Two spinless fermions in a box with a barrier, in one dimension

Two spinless fermions (ħ = m = 1) move in the continuum between hard walls at x = ±6, in the potential v(x) = 0.5χ[−0.25, 0.25], where χ is 1 on its interval and 0 elsewhere. They have the Rydberg-dressed repulsion w(r) = 2/[1 + (r/2)⁶]. E is the lowest level, and E′ the second level.

Bounds, including those on one-particle levels, are rounded outwards (lower ones down, upper ones up). Tabulated gaps come from the printed numbers.

The lowest one-particle levels are:
orbital | free wavenumber | energy to first order in v | certified at least
1 | (1/12)π | 0.0343 + 0.0416 | 0.0666
2 | (1/6)π | 0.1371 + 0.0002 | 0.1373
3 | (1/4)π | 0.3084 + 0.0411 | 0.3487
4 | (1/3)π | 0.5483 + 0.0009 | 0.5492
5 | (5/12)π | 0.8567 + 0.0402 | 0.8976
Dropping w gives E ≥ 0.0666 + 0.1373 = 0.2039.

A preliminary trial state gives E ≤ 0.26. Bazley's inequality w ≥ P[P(w + c)⁻¹P]⁻¹P − c holds for any projection P and shift c > 0. If P keeps the orbital products with energy under the cutoff 0.26 + c, all others stay at or above 0.26, and a finite matrix gives the bound. For the orbitals (1,2) alone, ⟨w⟩ ≈ 0.729 − 0.605 ≈ 0.124 would become 1/5.443 − 0.15 ≈ 0.034 at c = 0.15. The cutoff 0.41 keeps one state and gives 0.237. The final trial state's main configurations in the first eight orbitals have these uncertified weights.
orbitals | energy | in that matrix's lowest state | in the final trial state
(1,2) | 0.0666 + 0.1373 = 0.2039 | 1.0000 | 0.9245
(2,3) | 0.1373 + 0.3487 = 0.4860 | left out | 0.0627
(3,4) | 0.3487 + 0.5492 = 0.8979 | left out | 0.0057
(1,4) | 0.0666 + 0.5492 = 0.6158 | left out | 0.0049
(2,5) | 0.1373 + 0.8976 = 1.0349 | left out | 0.0011
(4,5) | 0.5492 + 0.8976 = 1.4468 | left out | 0.0008
all others | – | under 0.0005 | 0.0003

Rayleigh–Ritz gives upper bounds, and gaps are relative to w's effect, 0.0508.
c | cutoff | states | lower | upper | gap | time
0.15 | 0.41 | 1 | 0.237 | 0.329 | 181% | 30 ms
0.3 | 0.56 | 3 | 0.247 | 0.271 | 47% | 30 ms
1 | 1.26 | 9 | 0.2541 | 0.2565 | 4.7% | 40 ms
3 | 3.26 | 29 | 0.25465 | 0.25482 | 0.33% | 40 ms
10 | 10.26 | 103 | 0.2547119 | 0.2547151 | 0.0063% | 50 ms
So 0.2547119 ≤ E ≤ 0.2547151. Even without w, the enclosures of the orbital energies would leave a gap of 2.7×10⁻⁶. The trial state has ⟨w⟩ ≈ 0.0247 and largest natural occupations 0.991, 0.991, 0.009, 0.009.

The same method encloses the other states.
state | bound without w | main orbitals and weight | lower | upper | minus E
second level | 0.4153 | (1,3), 78% | 0.5336280 | 0.5336361 | [0.2789129, 0.2789242]
third level | 0.4860 | (2,3), 67% | 0.646890 | 0.646902 | [0.3921749, 0.3921901]

Other repulsions give:
w | E | E′ − E
0.2/[1 + (r/2)⁶] | [0.21459, 0.21461] | [0.22898, 0.22902]
0.5/[1 + (r/2)⁶] | [0.22607, 0.22609] | [0.24650, 0.24653]
1/[1 + (r/2)⁶] | [0.23890, 0.23892] | [0.26304, 0.26307]
3/[1 + (r/2)⁶] | [0.26522, 0.26523] | [0.28746, 0.28749]